The order of the low levels of H₅³⁺ (square pyramid, R = 1.25 bohr)

Two electrons move in the continuum around fixed nuclei: H(1) is the apex of a square pyramid with every edge R, and H(2), H(3), H(4) and H(5) go round its base, where R = 1.25. In atomic units Ĥ = h₁ + h₂ + 1/r₁₂, with h = −∇²/2 − 1/r_H(1) − 1/r_H(2) − 1/r_H(3) − 1/r_H(4) − 1/r_H(5). Energies omit the nuclear repulsion, 8·1/1.25 + 2·1/1.768 ≈ 7.531. The point group is C4v, with H(1) at (0, 0, 0.71) and H(2) at (0.88, 0, −0.18) and the others placed by symmetry. Levels are numbered 1¹A₁, 2¹A₁, … in each sector. How much of their order can be proved?

Bounds are rounded outwards (lower ones down, upper ones up). Gaps come from the printed numbers.

The states of h below −0.63 are counted by the eigenvalues above 1 of its Birman–Schwinger kernel. Expanding that in 1425 Sturmians, with a bound on the rest, shows that eigenvalue number 30 is at most 0.941, so there are only 29: 9×a₁ + 7×e + 3×b₁ + 3×b₂. Gaussian orbitals |i⟩ approximate those, and 2×a₁ + b₁ + b₂ + e more allow for correlation. Bounds on their residuals prove h ≥ Σ eᵢ|i⟩⟨i| − 0.63(1 − P), where P projects on all 35. These are the main ones used below, with their radius about the centre of charge, their mean inverse distance from each kind of centre (which shows where they sit) and their e:

orbital | √⟨r²⟩ | ⟨1/r_H(1)⟩ | ⟨1/r_H(2)⟩ | e
1a₁ | 1.01 | 1.16 | 1.00 | −3.967
1e | 1.42 | 0.74 | 0.88 | −2.587
2a₁ | 1.49 | 1.09 | 0.71 | −2.353
3a₁ | 2.36 | 0.58 | 0.53 | −1.675
1b₁ | 2.0 | 0.55 | 0.68 | −1.531
1b₂ | 2.4 | 0.48 | 0.52 | −1.360
4a₁ | 2.4 | 0.56 | 0.51 | −1.346
2e | 2.4 | 0.53 | 0.49 | −1.319
3e | 3.2 | 0.39 | 0.43 | −1.197
5a₁ | 3.3 | 0.48 | 0.38 | −1.137

Without repulsion a configuration has its bare energy, the sum of its e. A state with an electron outside P is only known to lie above −3.967 − 0.63 = −4.597, a ceiling on every bound from these orbitals. Bazley's projection restores part of the repulsion: by Cauchy–Schwarz, 1/r₁₂ is at least the operator that is (Q r₁₂ Q)⁻¹ on a set Q of configurations and 0 elsewhere, so that replacement lowers every level. Here Q holds all 1225 products, and the true Ĥ in the same space gives upper bounds (15 s). Each gap is relative to the level's distance below the one-electron ion at −3.967.

level | leading configuration (uncertified) | its bare energy | lower | upper | gap
1¹A₁ | (1a₁)² 97% | −3.967 − 3.967 = −7.934 | −7.073 | −7.017 | 1.8%
1³E | 1a₁ 1e 99% | −3.967 − 2.587 = −6.554 | −5.967 | −5.945 | 1.1%
1¹E | 1a₁ 1e 95% | −3.967 − 2.587 = −6.554 | −5.768 | −5.689 | 4.6%
1³A₁ | 1a₁ 2a₁ 98% | −3.967 − 2.353 = −6.320 | −5.736 | −5.713 | 1.3%
2¹A₁ | 1a₁ 2a₁ 93% | −3.967 − 2.353 = −6.320 | −5.579 | −5.511 | 4.4%
2³A₁ | 1a₁ 3a₁ 97% | −3.967 − 1.675 = −5.642 | −5.200 | −5.186 | 1.1%
3¹A₁ | 1a₁ 3a₁ 91% | −3.967 − 1.675 = −5.642 | −5.141 | −5.103 | 3.3%
1¹B₁ | 1a₁ 1b₁ 86% | −3.967 − 1.531 = −5.498 | −5.002 | −4.981 | 2.1%
1³B₁ | 1a₁ 1b₁ 95% | −3.967 − 1.531 = −5.498 | −4.999 | −4.975 | 2.4%
1¹B₂ | 1a₁ 1b₂ 87% | −3.967 − 1.360 = −5.327 | −4.894 | −4.879 | 1.6%
1³B₂ | 1a₁ 1b₂ 94% | −3.967 − 1.360 = −5.327 | −4.886 | −4.869 | 1.9%
3³A₁ | 1a₁ 4a₁ 93% | −3.967 − 1.346 = −5.313 | −4.875 | −4.858 | 1.9%
4¹A₁ | 1a₁ 4a₁ 89% | −3.967 − 1.346 = −5.313 | −4.873 | −4.854 | 2.1%
2³E | 1a₁ 2e 92% | −3.967 − 1.319 = −5.286 | −4.856 | −4.840 | 1.8%
2¹E | 1a₁ 2e 90% | −3.967 − 1.319 = −5.286 | −4.855 | −4.838 | 2.0%
3³E | 1a₁ 3e 92% | −3.967 − 1.197 = −5.164 | −4.820 | −4.799 | 2.5%
3¹E | 1a₁ 3e 86% | −3.967 − 1.197 = −5.164 | −4.801 | −4.759 | 5.3%
4³A₁ | 1a₁ 5a₁ 91% | −3.967 − 1.137 = −5.104 | −4.768 | −4.747 | 2.7%
5¹A₁ | 1a₁ 5a₁ 83% | −3.967 − 1.137 = −5.104 | −4.749 | −4.708 | 5.5%

The same calculation puts every other level at −4.609 or above, so exactly 7·1 + 3·2 + 6·3 + 3·6 = 49 states lie lower, counting each level's spin and spatial degeneracy. The proved order is 1¹A₁ < 1³E < {1¹E, 1³A₁} < 2¹A₁ < 2³A₁ < 3¹A₁ < {1¹B₁, 1³B₁} < {1¹B₂, 1³B₂, 3³A₁, 4¹A₁, 2³E, 2¹E} < {3³E, 3¹E, 4³A₁, 5¹A₁}, with chains of overlapping enclosures in braces. Within braces, 1¹B₂ lies below 3³A₁ and 4¹A₁; 1³B₂ and 3³A₁ lie below 2³E and 2¹E; 3³E lies below 4³A₁ and 5¹A₁; 3¹E lies below 5¹A₁.

Separate Temple–Lehmann bounds with correlated Gaussians narrow 1¹A₁ to [−7.0254662, −7.0254512], 1³E to [−5.9481684, −5.9481495] and 1³A₁ to [−5.717237, −5.716659].

Where one configuration makes up at least half of both a triplet and a singlet of the same symmetry, the best of these enclosures test Hund's rule. The means are those of the pure configuration in each spin:

configuration | levels | ⟨r₁₂⟩ | ⟨1/r₁₂⟩ | singlet − triplet | lower level
1a₁ 1e | 1³E, 1¹E | 1.83, 1.39 | 0.627, 0.941 | [0.1801495, 0.2591684] | triplet
1a₁ 2a₁ | 1³A₁, 2¹A₁ | 1.84, 1.48 | 0.627, 0.891 | [0.137659, 0.206237] | triplet
1a₁ 3a₁ | 2³A₁, 3¹A₁ | 2.41, 2.35 | 0.479, 0.595 | [0.045, 0.097] | triplet
1a₁ 1b₁ | 1³B₁, 1¹B₁ | 2.12, 2.08 | 0.554, 0.627 | [−0.027, 0.018] | undecided
1a₁ 1b₂ | 1³B₂, 1¹B₂ | 2.40, 2.37 | 0.489, 0.528 | [−0.025, 0.007] | undecided
1a₁ 4a₁ | 3³A₁, 4¹A₁ | 2.42, 2.40 | 0.487, 0.526 | [−0.015, 0.021] | undecided
1a₁ 2e | 2³E, 2¹E | 2.45, 2.43 | 0.479, 0.511 | [−0.015, 0.018] | undecided
1a₁ 3e | 3³E, 3¹E | 3.13, 3.11 | 0.382, 0.427 | [−0.002, 0.061] | undecided
1a₁ 5a₁ | 4³A₁, 5¹A₁ | 3.21, 3.19 | 0.374, 0.418 | [−0.002, 0.060] | undecided